Which solvable potential comes closest to a potential that changes its power in two dimensions?

In the continuum in two dimensions, H = −∇² + V(r) (ħ = 1, mass ½), with V(r) = 0.5(1 + r²)^(3/2). With n radial nodes, bound the levels (n = 0, m = 0), (n = 0, |m| = 1), (n = 0, |m| = 2) and (n = 2, m = 0) by pointwise comparison with solvable potentials. Errors, in brackets, are relative to the kinetic energy.

Bounds are rounded outwards (lower ones down, upper ones up). Errors and the gap come from the printed numbers.

Let U be V plus the centrifugal term. If U − W ≥ c everywhere, min–max puts each level above c plus W's level, and U − W ≤ c puts it below. Each c is proved in interval arithmetic, for rounded parameters. Only some of the forms tried are listed. On each side the last is the best, leaving aside any that barely improves on a simpler one. Errors are measured from the middle of the node count's interval.

For n = 0, m = 0, U = 0.5(1 + r²)^(3/2) − 0.25/r², and a validated node count gives 2.517 < E < 2.518, with a kinetic energy near 1.11.
- The oscillator form, W = s(s − 1)/r² + b²r², has the level b(4n + 2s + 1). With s = 0.5 and b = 1.03: W = −0.25/r² + 1.0609r² and U − W ≥ 0.353, tightest at r ≈ 1.0. Adding 1.03·2 ≈ 2.060 gives E ≥ 2.41 (9.7%).
- From below, the search found no gain from moving s away from 0.5 in the oscillator form.
- The trigonometric Rosen–Morse form, W = s(s − 1)α²/sin²(αr) − bα cot(αr), has the level −b²/(2n + 2s)² + α²(n + s)² inside a wall at π/α. With α = 1.4, s = 1.06 and b = 1.32: W = 0.124656/sin²(1.4r) − 1.848 cot(1.4r) and U − W ≤ 1.601, tightest at r ≈ 0.46 and 1.6. Adding 1.484² − (1.32/2.12)² ≈ 1.815 gives E ≤ 3.42 (81%).
The gap is 91%. This is how far the two best curves lie from U:
r | 0.14 | 0.39 | 0.8 | 1.3 | 1.9
probability inside r | 2% | 15% | 50% | 84% | 98%
oscillator, below | 0.14 | 0.10 | 0.02 | 0.06 | 0.77
trigonometric Rosen–Morse, above | 7.82 | 0.05 | 0.20 | 0.15 | 0.84

For n = 0, |m| = 1, U = 0.5(1 + r²)^(3/2) + 0.75/r², and a validated node count gives 4.720 < E < 4.721, with a kinetic energy near 2.35.
- Oscillator, with s = 1.5 and b = 1.12: W = 0.75/r² + 1.2544r² and U − W ≥ 0.084, tightest at r ≈ 1.3. Adding 1.12·4 ≈ 4.480 gives E ≥ 4.56 (6.8%).
- Trigonometric Rosen–Morse, with α = 1.1, s = 1.88 and b = 2.44: W = 2.001824/sin²(1.1r) − 2.684 cot(1.1r) and U − W ≤ 1.08, tightest at r ≈ 0.73 and 1.7. Adding 2.068² − (2.44/3.76)² ≈ 3.856 gives E ≤ 4.94 (9.3%).

For n = 0, |m| = 2, U = 0.5(1 + r²)^(3/2) + 3.75/r², and a validated node count gives 7.063 < E < 7.064, with a kinetic energy near 3.69.
- Oscillator, with s = 2.5 and b = 1.19: W = 3.75/r² + 1.4161r² and U − W ≥ −0.267, tightest at r ≈ 1.6. Adding 1.19·6 ≈ 7.140 gives E ≥ 6.87 (5.2%).
- Trigonometric Rosen–Morse, with α = 0.88, s = 3.08 and b = 5.1: W = 4.96111616/sin²(0.88r) − 4.488 cot(0.88r) and U − W ≤ 0.526, tightest at r ≈ 1.0 and 2.0. Adding 2.7104² − (5.1/6.16)² ≈ 6.661 gives E ≤ 7.19 (3.4%).

For n = 2, m = 0, U = 0.5(1 + r²)^(3/2) − 0.25/r², and a validated node count gives 12.499 < E < 12.500, with a kinetic energy near 6.89.
- Oscillator, with s = 0.5 and b = 1.29: W = −0.25/r² + 1.6641r² and U − W ≥ −1.067, tightest at r ≈ 2.0. Adding 1.29·10 ≈ 12.900 gives E ≥ 11.83 (9.7%).
- Trigonometric Rosen–Morse, with α = 0.95, s = 1.44 and b = 4.04: W = 0.571824/sin²(0.95r) − 3.838 cot(0.95r) and U − W ≤ 4.549, tightest at r ≈ 0.43 and 2.5. Adding 3.268² − (4.04/6.88)² ≈ 10.335 gives E ≤ 14.89 (35%).

By these comparisons, the step from (n = 0, |m| = 2) up to (n = 2, m = 0) is between 4.6 and 8.1, which proves their order.